A particle in a floor plan of 14 rectangles

· · · A · · ·
B C D E F G H
· I · J K · ·
L M N · · · ·

The columns are 4, 1, 4, 1, 3, 2 and 3 wide, and the rows, from the top, 3, 4, 2 and 1 high. Bound the lowest eigenvalue λ of the continuum −∇² in the lettered region, with ψ = 0 on its walls. How much does λ rise when one rectangle is removed?

Bounds, including those on each rise, are rounded outwards (lower ones down, upper ones up). Gaps and rises come from the printed bounds.

Enlarging the region lowers λ, so the enclosing 18×10 box gives λ ≥ π²(1/324 + 1/100) ≥ 0.1291. Rounding it into a disc of the same area 94 also lowers it (Faber–Krahn), so λ ≥ 2.4048²π/94 ≥ 0.1932. Along a wall-to-wall chord of length ℓ, the kinetic energy is at least π²/ℓ² per unit probability. Summed over the axis-parallel chords through a point, 1/ℓ² is 1/324 + 1/81 = 5/324 in E; 1/324 + 1/49 = 373/15876 in C; 1/324 + 1/36 = 5/162 in F; 1/81 + 1/49 = 130/3969 in M; 1/324 + 1/16 = 85/1296 in B, D, G and H; 1/81 + 1/16 = 97/1296 in J; and no less in A, I, K, L and N. So λ ≥ 5π²/324 ≥ 0.1523.

The inscribed 18×4 rectangle BCDEFGH gives λ ≤ 85π²/1296 ≤ 0.6474. A better trial state mixes the normalized ground states of two rectangles, each extended by zero: u₁ on BCDEFGH (18×4, level 0.6474) and u₂ on EFJK (4×6, level 0.8911). Where they overlap, (∫uᵢuⱼ, ∫∇uᵢ·∇uⱼ) is (0.451, 0.138) for u₁u₂. These are rounded to the safe side, and ψ = 5u₁ + 2u₂ has ∫ψ² ≥ 38.02 and ∫|∇ψ|² ≤ 22.5094, so λ ≤ 0.5921.

Hersch's method gives each shared edge its own number p, and adds p∫ψ² over that edge to the energy on one side and −p∫ψ² on the other, which changes nothing in total. Each rectangle then separates into intervals with these Robin coefficients at their ends (∞ at walls), and λ is at least the lowest rectangle's level. The table gives each interval's two coefficients and its ground state, with rounded constants and coordinates measured within the rectangle, and adds up the exact levels, each rounded down.

rectangle | x ends: ground state | y ends: ground state | level ≥
A | (∞, ∞): sin(πx) | (−3.06, ∞): sinh(3.06(3−y)) | 9.869 − 9.364 = 0.505
B | (∞, −0.4): sinh(0.356x) | (∞, ∞): sin(πy/4) | −0.127 + 0.616 = 0.489
C | (0.4, −0.31): sinh(0.182x + 0.49) | (3.06, ∞): sin(0.727(4−y)) | −0.034 + 0.528 = 0.494
D | (0.31, −0.36): cosh(0.363x + 1.3) | (∞, ∞): sin(πy/4) | −0.132 + 0.616 = 0.484
E | (0.36, −0.15): cos(0.382x − 0.76) | (0.84, 3.06): sin(0.586(4−y) + 0.19) | 0.145 + 0.343 = 0.488
F | (0.15, 0.38): cos(0.384x − 0.37) | (0.55, ∞): sin(0.582(4−y)) | 0.147 + 0.338 = 0.485
G | (−0.38, 0.45): sinh(0.361(2−x) + 1.1) | (∞, ∞): sin(πy/4) | −0.131 + 0.616 = 0.485
H | (−0.45, ∞): sinh(0.354(3−x)) | (∞, ∞): sin(πy/4) | −0.126 + 0.616 = 0.490
I | (∞, ∞): sin(πx) | (1.95, −3.06): cosh(3.06y + 0.75) | 9.869 − 9.364 = 0.505
J | (∞, −0.61): sin(1.04x) | (∞, −0.84): sinh(0.765y) | 1.082 − 0.585 = 0.497
K | (0.61, ∞): sin(0.751(3−x)) | (∞, −0.55): sinh(0.277y) | 0.563 − 0.077 = 0.486
L | (∞, −3.06): sinh(3.06x) | (∞, ∞): sin(πy) | −9.364 + 9.869 = 0.505
M | (3.06, 3.06): sin(1.99x + 0.58) | (∞, −1.95): sinh(1.86y) | 3.955 − 3.450 = 0.505
N | (−3.06, ∞): sinh(3.06(4−x)) | (∞, ∞): sin(πy) | −9.364 + 9.869 = 0.505

Hence λ ≥ 0.484, set by D. Subdividing tightens this. Each row below uses the optimal p on its grid for the lower bound, and Rayleigh–Ritz with piecewise biquadratic functions for the upper one. Graded parts grow as 1:3:5:… from both ends.

parts per side | numbers p | functions | lower | upper | gap/upper | time
1 | 14 | 29 | 0.486 | 0.537 | 9.5% | 9 ms
2 equal | 84 | 169 | 0.496 | 0.529 | 6.2% | 30 ms
4 equal | 392 | 785 | 0.508 | 0.524 | 3.1% | 80 ms
8 equal | 1680 | 3361 | 0.5152 | 0.5222 | 1.3% | 0.2 s
8 graded | 1680 | 3361 | 0.5182 | 0.5215 | 0.63% | 0.4 s
16 graded | 6944 | 13889 | 0.52040 | 0.52134 | 0.18% | 1.0 s

The certificate's 0.484 closes 89% of the gap between Faber–Krahn's 0.1932 and the upper bound 0.52134.

Removing a rectangle can only raise λ. The same method encloses the new level, here for seven of the rectangles, favouring the well-occupied ones, beside the (uncertified) probability that each held before. Rises are measured from [0.52040, 0.52134].

removed | probability | lower | upper | rise
A | <0.1% | 0.5244 | 0.5259 | 0.58% to 1.1%
C, which cuts off B and ILMN | 0.7% | 0.5256 | 0.5273 | 0.81% to 1.4%
D, which cuts off BCILMN | 15% | 0.6232 | 0.6247 | 19% to 21%
E, which cuts off A and FGHJK | 14% | 0.7164 | 0.7178 | 37% to 38%
F, which cuts off GH | 52% | 0.7045 | 0.7051 | 35% to 36%
G, which cuts off H | 9.4% | 0.6003 | 0.6017 | 15% to 16%
H | 1.8% | 0.5366 | 0.5383 | 2.9% to 3.5%